Stark shift of 5-hydroxypyrimidine at 5 kV/cm

Treat 5-hydroxypyrimidine (SMILES Oc1cncnc1), with the dihedral C–C–O–H near 0°, as a rigid rotor with principal axes a, b and c, ignoring nuclear spin and any torsion or inversion (whose tunnelling can average away a component of a real dipole). Its calculated dipole (B3LYP/def2-SVPD) is 2.46 D along the a axis and 1.31 D along the b axis. With no angular momentum about the field, a state is a function of the field's direction n = (x, y, z) in the frame (a, b, c). In GHz, with its rounded rotational constants, a coupling of 0.5034 per D·kV/cm and L = −i n×∇ on the unit sphere,

H = 6.03 L_x² + 2.75 L_y² + 1.89 L_z² − 6.19x − 3.3y.

Bound its lowest eigenvalue E, and how well 5 kV/cm orients the dipole. All claims are about this model, not about experiment.

Bounds, including derived ones and any figure marked "at least", are rounded outwards (lower ones down, upper ones up), and the field term's minimum is rounded down. Gaps and percentages come from the printed bounds.

The field term alone gives E ≥ −7.01471. To use the kinetic energy, take Barta's bound E ≥ min Hψ/ψ with ψ = exp(k·n). The linear part of this local energy is (4.64k_x − 6.19)x + (7.92k_y − 3.3)y, when k_z = 0, and the rest is −6.03(n×k)_x² − 2.75(n×k)_y² − 1.89(n×k)_z². Cancelling the linear part, with k ≈ (1.33, 0.417, 0), proves E ≥ −5.95. The better choice k = (0.8, 0.3, 0) has

Hψ/ψ ≈ −2.478x − 0.924y − 0.1701x² + 0.9072xy − 1.2096y² − 2.3027z².

Add 2.303(x² + y² + z² − 1), which is zero, and complete the squares:

2.133(x + 0.2127y − 0.5809)² + 0.9969(y − 0.1991)² + 0.0003z² − 3.0623.

Done in exact fractions, this gives E ≥ −3.063.

From above, k = (1, 0.35, 0) has |⟨n⟩| = coth 2|k| − 1/(2|k|) = 0.557369, with |k| = 1.05948, and energy (0.557369/1.05948)(2.32·1² + 3.96·0.35² − 6.19·1 − 3.3·0.35). Hence E ≤ −2.388.

For a convergent ladder, keep the spherical harmonics up to J, and within the rest replace the field term by its minimum, about −7.01471. That lowers H and leaves only shell J + 1 coupled; higher shells lie above 1.89(J + 2)(J + 3) − 7.01471. At J = 0 the coupled levels solve E = −6.19²/[3(−2.375 − E)] − 3.3²/[3(0.905 − E)], the rest of shell 1 lies at 1.765, and the bound is the least of all these.

J | lower | Ritz (upper) | gap/|E| | time
0 | −5.2 | 0 | 216% | 4 ms
1 | −2.55 | −2.21 | 14% | 4 ms
2 | −2.4117 | −2.4057 | 0.25% | 5 ms
3 | −2.410305 | −2.410261 | 0.0018% | 6 ms
4 | −2.4102983 | −2.4102981 | 8.3×10⁻⁶% | 8 ms

So the exponentials miss E by 27% from below and 0.93% from above, and the ladder passes them at J = 1 and J = 2. Second-order perturbation theory, −(6.19²/4.64 + 3.3²/7.92)/3 = −3.211, is too low by at least 0.80. Harmonic libration about the field, with quanta 5.149 and 6.983, gives half their sum less 7.01471, or −0.949, too high by at least 1.4. Taken alone, the dipole along a gives [−2.0991, −2.0990] and the dipole along b gives [−0.44129, −0.44128]; their sum is too low by at least 0.12.

E is concave in the field, and its slope against the relative field is −√(6.19² + 3.3²)⟨cos⟩, for the angle between dipole and field. At 4.95 and 5.05 kV/cm it is at least −2.37134 and −2.44943, against at most −2.41029 midway. So (−2.37134 + 2.41029)/0.01 ≤ √(6.19² + 3.3²)⟨cos⟩ ≤ (−2.41029 + 2.44943)/0.01, and for 5-hydroxypyrimidine ⟨cos⟩ lies in [0.5552, 0.5580]. The last Ritz state has ⟨n⟩ = (0.532, 0.186, 0), uncertified, for a dipole along (0.882, 0.47, 0). The next eigenvalue of this H, 4.64 above E without a field, lies in [5.055539, 5.055544] by the last row's matrices, which is 7.46583 to 7.46585 above it.

Gaps and ratios use the printed bounds unless stated. Intermediate decimals and uncertified values are each rounded from full precision, but the libration estimate uses the printed ones. The comparisons with E use the table's best bounds, which are tighter than the worked exponentials'.